Ground state of a quantum graph with one independent loop and seven Dirichlet ends

The wires are AB, AD, BC, BE, CF, DE, DG, EH, HI, AO, CO, GO, GO, HO, IO, IO of length 1. On each, the Hamiltonian is −d²/dx². At an end marked O, ψ = 0. At the vertices A to I, ψ is continuous and its outgoing slopes add up to zero. Bound the lowest level λ₁.

Bounds are rounded outwards (lower ones down, upper ones up), and the tabulated energies are rounded up. Gaps come from the printed bounds.

The total length is 16, and cutting CF would isolate a part from O, so rearrangement onto an interval with one free end gives λ₁ ≥ π²/1024 ≥ 0.00963.

The torsion function w solves −w″ = 1. Its vertex values, named after the vertices, obey Σ(own − neighbour's)/ℓ = Σℓ/2, summed over a vertex's wires, of lengths ℓ:

6A − 2B − 2D = 3
−2A + 6B − 2C − 2E = 3
−2B + 6C − 2F = 3
−2A + 6D − 2E − 2G = 3
−2B − 2D + 6E − 2H = 3
−2C + 2F = 1
−2D + 6G = 3
−2E + 6H − 2I = 3
−2H + 6I = 3

So (A, B, C, D, E, F, G, H, I) = (648, 834, 667, 735, 812, 792, 370, 492, 289)/250.

wire | ℓ | w, with x from the first end | maximum | ∫w | ∫w²
AB | 1 | 324/125 + 311x/250 − x²/2 | 3.336 at B | 3.0473 | 9.334
AD | 1 | 324/125 + 106x/125 − x²/2 | 2.952 at x = 106/125 | 2.8493 | 8.130
BC | 1 | 417/125 − 21x/125 − x²/2 | 3.336 at B | 3.0853 | 9.558
BE | 1 | 417/125 + 103x/250 − x²/2 | 3.421 at x = 103/250 | 3.3753 | 11.395
CF | 1 | 667/250 + x − x²/2 | 3.168 at F | 3.0013 | 9.030
DE | 1 | 147/50 + 101x/125 − x²/2 | 3.266 at x = 101/125 | 3.1773 | 10.105
DG | 1 | 147/50 − 24x/25 − x²/2 | 2.940 at D | 2.2933 | 5.438
EH | 1 | 406/125 − 39x/50 − x²/2 | 3.248 at E | 2.6913 | 7.381
HI | 1 | 246/125 − 39x/125 − x²/2 | 1.968 at H | 1.6453 | 2.763
AO | 1 | 324/125 − 523x/250 − x²/2 | 2.592 at A | 1.3793 | 2.464
CO | 1 | 667/250 − 271x/125 − x²/2 | 2.668 at C | 1.4173 | 2.603
GO | 1 | 37/25 − 49x/50 − x²/2 | 37/25 at G | 0.8233 | 0.862
GO | 1 | 37/25 − 49x/50 − x²/2 | 37/25 at G | 0.8233 | 0.862
HO | 1 | 246/125 − 367x/250 − x²/2 | 1.968 at H | 1.0673 | 1.463
IO | 1 | 289/250 − 82x/125 − x²/2 | 1.156 at I | 0.6613 | 0.550
IO | 1 | 289/250 − 82x/125 − x²/2 | 1.156 at I | 0.6613 | 0.550

For a positive function, the least value of −w″/w is a lower bound (Barta), so λ₁ ≥ 1/max w ≥ 0.2923. As a trial state, w gives λ₁ ≤ ∫w/∫w² ≈ 32.00/82.49, at most 0.3880.

Grounding one more vertex (ψ = 0 there) gives a lowest level of at most λ₂. The new torsion function peaks at 90/37 for A, 1.762 for B, 2.640 for C, 2.580 for D, 2.292 for E, 2.965 for F, 3.089 for G, 84/29 for H and 3.254 for I. With B grounded it has A = 44/41, C = 1, D = 141/82, E = 62/41, F = 3/2, G = 44/41, H = 54/41, I = 77/82 and peaks on DE, so Barta gives λ₂ ≥ 0.567.

With more digits, the energy of w is 31.999/82.489 ≈ 0.38792, and its variance is 16/82.489 − 0.38792² ≈ 0.04348. Temple's bound is 0.38792 − 0.04348/(0.567 − 0.38792), so λ₁ ≥ 0.1451, no better than Barta's 0.2923. Each further step solves −v″ = w and replaces w by v. The table gives its energy and variance, and Temple's bound both with λ₂ ≥ 0.567 and with λ₂ ≥ 0.861, which an exact count of levels proves.

step | upper | variance | lower, with 0.567 | with 0.861 | smaller gap/upper | time so far
1 | 0.38793 | 0.04348 | 0.1451 | 0.2960 | 24% | <1 ms
2 | 0.3737 | 0.00088 | 0.3691 | 0.3718 | 0.51% | 2 ms
3 | 0.3729052 | 6.6×10⁻⁵ | 0.37256 | 0.37276 | 0.039% | 4 ms
4 | 0.372822 | 8.5×10⁻⁶ | 0.372778 | 0.372804 | 0.0048% | 6 ms